Partition function of an Ising spin glass on a 2×5 grid with both diagonals

Spins σ = ±1 on sites a to j have H = −ΣJσσ′ over 21 bonds.
J = 1: ab, ag, bf, bg, ch, ci, de, dh, di, ei, ej, fg, hi, ij
J = −1: af, bc, bh, cd, cg, dj, gh
Bound ln Z at kT = 2.

Bounds are rounded outwards (lower ones down, upper ones up), and the gaps between them come from the printed numbers.

As a trial state, keep only the tree ag, bc, bf, bg, bh, di, ei, ej, hi. Correlations multiply along it, with t = tanh(1/2) = 0.4621, so the other bonds' J⟨σσ⟩ are: ab via g, t²; af via gb, −t³; cd via bhi, −t⁴; cg via b, t²; ch via b, t²; ci via bh, t³; de via i, t²; dh via i, t²; dj via ie, −t³; fg via b, t²; gh via b, t²; ij via e, t². Gibbs–Bogoliubov adds (8t² − t³ − t⁴)/T to 10 ln 2 + 9 ln cosh(1/2), so ln Z ≥ 8.794. Retuning the tree's correlations gives 9.610, with bg moving most, to 0.95.

If a random tree contains each bond with probability ρ, then H is the mean of tree models with couplings J/ρ, and convexity bounds ln Z from above. With the three trees
ab, bf, bh, cd, dh, ei, fg, hi, ij
af, bg, cd, cg, ch, de, di, dj, fg
af, ag, bc, ci, dh, di, dj, ej, gh
equally likely, ln Z ≤ 10 ln 2 + 5 ln cosh(3/2) + 4 ln cosh(3/4) ≤ 12.242. Over all 27,648 spanning trees, ρ is the effective resistance: 1/3 on bg, ch, di; 5/12 on bc, bh, cd, cg, ci, dh, gh, hi; 11/24 on ab, ag, bf, de, dj, ei, fg, ij; 1/2 on af, ej. That gives 12.051.

Any n sites can hold Σρ ≤ n − 1, and within that limit the best ρ evens out |J|/ρ. The densest part is the whole graph, with Σ|J| = 21 for nine tree bonds. So ln Z ≤ 10 ln 2 + 9 ln cosh(7/6) ≤ 12.027, whatever the signs.

Splitting Z by the relative signs of some spins merges them into one, which feels the sum of their fields. Each line bounds one branch's ln Z with its own best ρ, after any constant ΣJσσ′/T among the merged spins.
d = i: field 2e + 2h; 1/2 + 9 ln 2 + 5 ln cosh(11/10) + 2 ln cosh(1) + ln cosh(1/2) ≤ 10.2857
d = −i: field −2c − 2j; −1/2 + 9 ln 2 + 5 ln cosh(11/10) + 2 ln cosh(1) + ln cosh(1/2) ≤ 9.2857
d = i = e: field 2h + j; 3/2 + 8 ln 2 + 5 ln cosh(11/10) + ln cosh(1) + ln cosh(1/2) ≤ 10.1588
d = i = −e: field 2h − j; −1/2 + 8 ln 2 + 5 ln cosh(11/10) + ln cosh(1) + ln cosh(1/2) ≤ 8.1588
d = −i = e: field −2c − j; −1/2 + 8 ln 2 + 5 ln cosh(11/10) + ln cosh(1) + ln cosh(1/2) ≤ 8.1588
d = −i = −e: field −2c − 3j; −1/2 + 8 ln 2 + ln cosh(3/2) + 5 ln cosh(11/10) + ln cosh(1) ≤ 8.8941
d = i = e = j: field 2h; 2 + 7 ln 2 + 5 ln cosh(11/10) + ln cosh(1) ≤ 9.8455
d = i = e = −j: field 2h; 1 + 7 ln 2 + 5 ln cosh(11/10) + ln cosh(1) ≤ 8.8455
d = i = −e = j: field 2h; −1 + 7 ln 2 + 5 ln cosh(11/10) + ln cosh(1) ≤ 6.8455
d = i = −e = −j: field 2h; 7 ln 2 + 5 ln cosh(11/10) + ln cosh(1) ≤ 7.8455
d = −i = e = j: field −2c; −1 + 7 ln 2 + 5 ln cosh(11/10) + ln cosh(1) ≤ 6.8455
d = −i = e = −j: field −2c; 7 ln 2 + 5 ln cosh(11/10) + ln cosh(1) ≤ 7.8455
d = −i = −e = j: field −2c; −2 + 7 ln 2 + 5 ln cosh(11/10) + ln cosh(1) ≤ 5.8455
d = −i = −e = −j: field −2c; 1 + 7 ln 2 + 5 ln cosh(11/10) + ln cosh(1) ≤ 8.8455
The table sums Z over these branches and those of further splits, giving each its own retuned tree for the lower bound. The spins are picked greedily for the upper bound, in an untimed search. Gaps are relative to ln Z − 10 ln 2, which by enumeration is 2.883.
spins merged | ln Z ≥ | ln Z ≤ | gap | time
di | 9.573 | 10.599 | 36% | 0.09 s
die | 9.587 | 10.599 | 35% | 0.2 s
diej | 9.603 | 10.599 | 35% | 0.3 s
diejh | 9.706 | 10.619 | 32% | 0.6 s
diejhb | 9.754 | 10.466 | 25% | 0.9 s
diejhba | 9.806 | 9.867 | 2.1% | 1 s

Of 16 rings of 3 bonds, abf, afg, cdh, cdi, dej and dij are frustrated; of 24 rings of 4 bonds, 10 are frustrated. Enumeration gives the levels −15 (×2), −13 (×8), −11 (×14), −9 (×24), … and ln Z = 9.814. Bethe's choice ρ = 1 gives 9.454, which the bounds already show to be too low. At other temperatures, without branching, ln Z is bounded as follows.
T | tree ≥ | exact | reweighted ≤
8 | 7.02 | 7.10 | 7.31
4 | 7.42 | 7.65 | 8.39
1 | 16.16 | 16.23 | 21.78
1/2 | 30.76 | 30.77 | 42.70